Bazley's bounds for two particles on a 4-sphere, with softened dipolar repulsion

Two spin-½ fermions on the surface of a 4-sphere in ℝ⁵ have H = −½(∇₁² + ∇₂²) + V, with V = 3/(1 + r³) along the chord r, for unit radius. E is the lowest level of symmetry ³Dᵉ, whose states are functions of r times x₁y₁ − x₂y₂.

Bounds are rounded outwards (lower ones down, upper ones up). Gaps come from the printed numbers.

Write the state as f(r) times the free state with orbital momenta 0 and 2. On f, H = 5 + K + V, and means ⟨…⟩ have the weight r⁵(4 − r²)² on [0, 2]. Here Krᵏ = ¼k(k + 10) rᵏ − k(k + 4) rᵏ⁻², so Kr² = −12 + 6r² and Kr⁴ = −32r² + 14r⁴. ⟨Krᵏ⟩ = 0 and ⟨r⟩ = 320/231 give ⟨r²⟩ = 2, ⟨r³⟩ = 1280/429, ⟨r⁴⟩ = 32/7, ⟨r⁵⟩ = 1024/143, ⟨r⁶⟩ = 80/7, ⟨r⁷⟩ = 4096/221, ⟨r⁸⟩ = 640/21, ⟨r⁹⟩ = 16384/323 and ⟨r¹¹⟩ = 327680/2261.

K has eigenfunctions f₀ = 1, f₁ = 1 − (1/2)r² and f₂ = 1 − (7/6)r² + (7/24)r⁴, at 0, 6 and 14, and ⟨f₁²⟩ = ⟨1 − r² + (1/4)r⁴⟩ = 1 − 2 + 8/7 = 1/7 and ⟨f₂²⟩ = ⟨1 − (7/3)r² + (35/18)r⁴ − (49/72)r⁶ + (49/576)r⁸⟩ = 1 − 14/3 + 80/9 − 70/9 + 70/27 = 1/27. If P projects on the first n, Schwarz's inequality gives Bazley's V ≥ P(PV⁻¹P)⁻¹P. K plus this smaller operator is an n × n matrix with all other levels untouched, so its levels are lower bounds. V⁻¹ = (1 + r³)/3 needs
⟨f₀|1 + r³|f₀⟩ = ⟨1 + r³⟩ = 1 + 1280/429 = 1709/429
⟨f₀|1 + r³|f₁⟩ = ⟨1 − (1/2)r² + r³ − (1/2)r⁵⟩ = 1 − 1 + 1280/429 − 512/143 = −256/429
⟨f₁|1 + r³|f₁⟩ = ⟨1 − r² + r³ + (1/4)r⁴ − r⁵ + (1/4)r⁷⟩ = 2353/3927
⟨f₀|1 + r³|f₂⟩ = ⟨1 − (7/6)r² + r³ + (7/24)r⁴ − (7/6)r⁵ + (7/24)r⁷⟩ = 256/7293
⟨f₁|1 + r³|f₂⟩ = ⟨1 − (5/3)r² + r³ + (7/8)r⁴ − (5/3)r⁵ − (7/48)r⁶ + (7/8)r⁷ − (7/48)r⁹⟩ = −18176/138567
⟨f₂|1 + r³|f₂⟩ = ⟨1 − (7/3)r² + r³ + (35/18)r⁴ − (7/3)r⁵ − (49/72)r⁶ + (35/18)r⁷ + (49/576)r⁸ − (49/72)r⁹ + (49/576)r¹¹⟩ = 197485/1247103.
Normalized, V⁻¹ ≈ [[1.328, −0.5263, 0.06080], [−0.5263, 1.398, −0.6011], [0.06080, −0.6011, 1.425]], which is inverted before rounding.
n = 1 gives the level 3/(1709/429) ≈ 0.753 < 6, so E − 5 ≥ 0.753.
For n = 2, inverting and adding K gives [[0.8851, 0.3332], [0.3332, 6.8407]], with lowest eigenvalue 3.8629 − √(2.9778² + 0.3332²) ≈ 0.867 < 14, so E − 5 ≥ 0.866.
For n = 3, inverting and adding K gives [[0.904, 0.395, 0.128], [0.395, 7.047, 0.425], [0.128, 0.425, 14.875]], with lowest eigenvalue 0.878 < 24, so E − 5 ≥ 0.877.

Rayleigh–Ritz in the same functions gives upper bounds. Here are the bounds on E − 5, with gaps relative to V's shift of this level, about 0.879.
n | lower | upper | gap
1 | 0.753 | 0.906 | 17%
2 | 0.866 | 0.880 | 1.6%
4 | 0.878600 | 0.878625 | 0.0028%
8 | 0.87862347 | 0.87862389 | 4.8×10⁻⁵%
16 | 0.87862388292 | 0.87862388295 | 3.4×10⁻⁹%
Altogether 5.87862388292 ≤ E ≤ 5.87862388295.